Heisenberg network of six spins with a mode that reaches one spin

With Pauli matrices X, Y, Z, and no cut-off on the quanta, whose energy is the unit,
H = h + a†a + gV(a + a†), g = 1.5,
h = 0.25(X₁X₂ + Y₁Y₂ + Z₁Z₂ + X₁X₆ + Y₁Y₆ + Z₁Z₆ + X₂X₃ + Y₂Y₃ + Z₂Z₃ + X₃X₄ + Y₃Y₄ + Z₃Z₄ + X₃X₅ + Y₃Y₅ + Z₃Z₅ + X₃X₆ + Y₃Y₆ + Z₃Z₆ + X₄X₅ + Y₄Y₅ + Z₄Z₅),
V = Z₅.
Enclose the lowest energy E.

Bounds, which may include a small safety margin, are rounded outwards (lower ones down, upper ones up). Gaps come from the printed numbers.

h has the lowest level −2.750. With |A|² = A†A, dropping |a + gV|² leaves h − 2.25V² ≥ −5.000, where
V² = 1.
The bound ignores the commutators
C = [h, V] = −0.5i(X₃Y₅ − Y₃X₅ + X₄Y₅ − Y₄X₅),
D = [V, C] = −X₃X₅ − Y₃Y₅ − X₄X₅ − Y₄Y₅,
C†C = 1 + 0.5(X₃X₄ + Y₃Y₄ − Z₃Z₅ − Z₄Z₅).

Eigenstates have ⟨[H, Va]⟩ = ⟨(C − V)a − gV²⟩ = 0. Adding cg times this and its adjoint turns the square into |a + g(1 − c)V − gcC|², and leaves h − g²[(1 + c²)V² − c(1 − c)D + c²C†C]. Its lowest level, a lower bound on E for any c, is at least −4.880 at c = 0.03, −4.816 at 0.05, −4.707 at 0.1, −4.753 at 0.15 and −4.957 at 0.2 (near the best of eleven values tried, 30 ms in all). For c = 0.1 the operator is
h − 2.2725V² + 0.2025D − 0.0225C†C = −2.295 + 0.25(X₁X₂ + Y₁Y₂ + Z₁Z₂ + X₁X₆ + Y₁Y₆ + Z₁Z₆ + X₂X₃ + Y₂Y₃ + Z₂Z₃ + Z₃Z₄ + X₃X₆ + Y₃Y₆ + Z₃Z₆) + 0.23875(X₃X₄ + Y₃Y₄) + 0.0475(X₃X₅ + Y₃Y₅ + X₄X₅ + Y₄Y₅) + 0.26125(Z₃Z₅ + Z₄Z₅).

The adiabatic bound works with the coordinate q = (a + a†)/2 instead. The zero-point energy of an oscillator of frequency κ gives a†a ≥ (1 − κ²)q² − (1 − κ)/2, and what is left can be minimized at each q. The lowest level of h + 3qV is concave in q, so it lies above its chords, and its slope is at most 3 in size. At q = 0, ±0.25, …, ±1.75 it is at least −2.751, −3.216, −3.918, −4.648, −5.387, −6.131, −6.876, −7.623. With κ = 0.1 the worst piece is −2.394 − 2.988q + 0.99q² − 0.45, at q ≈ 1.509, so E ≥ −5.099. A finer and wider grid gives −5.098 at κ = 0.1, and a coherent state at q = 1.5 gives E ≤ −4.625.

Ritz gives −3.596 with 1 quantum, −4.053 with 2, −4.485 with 4 and −4.6297 with 8. From below, E ≥ x if every 64×64 pivot Fₙ = h + n − x − (n + 1)g²VFₙ₊₁⁻¹V is positive, where a completed square shows Fₙ ≥ n/2 for large n. With that and Ritz at 26 quanta, E is in [−4.6322485, −4.6322484] (0.1 s). Relative to the shift from h's level (≈ 1.88) the gaps are 20% (square), 4.0% (commutator) and 25% (adiabatic).

uncertified means | h | D | C†C
lowest level at c = 0 | −2.75 | 2.00 | 1.50
at c = 0.1 | −2.69 | 1.38 | 1.14
Ritz state, with ⟨a†a⟩ ≈ 2.2 | −2.41 | 0.25 | 1.06

As g varies, with the lower bounds on the left:
g | square | commutator (c) | adiabatic (κ) | E | coherent state
0.375 | −2.891 | −2.861 (0.2) | −2.932 (0.7) | [−2.831, −2.830] | −2.749
0.75 | −3.313 | −3.197 (0.2) | −3.395 (0.35) | [−3.111, −3.110] | −2.999
1.125 | −4.016 | −3.783 (0.2) | −4.110 (0.2) | [−3.695, −3.694] | −3.658
1.5 | −5.000 | −4.707 (0.1) | −5.098 (0.1) | [−4.633, −4.632] | −4.625
2.25 | −7.813 | −7.450 (0.05) | −7.912 (0.05) | [−7.425, −7.424] | −7.421
3 | −11.750 | −11.381 (0.03) | −11.855 (0.05) | [−11.357, −11.356] | −11.356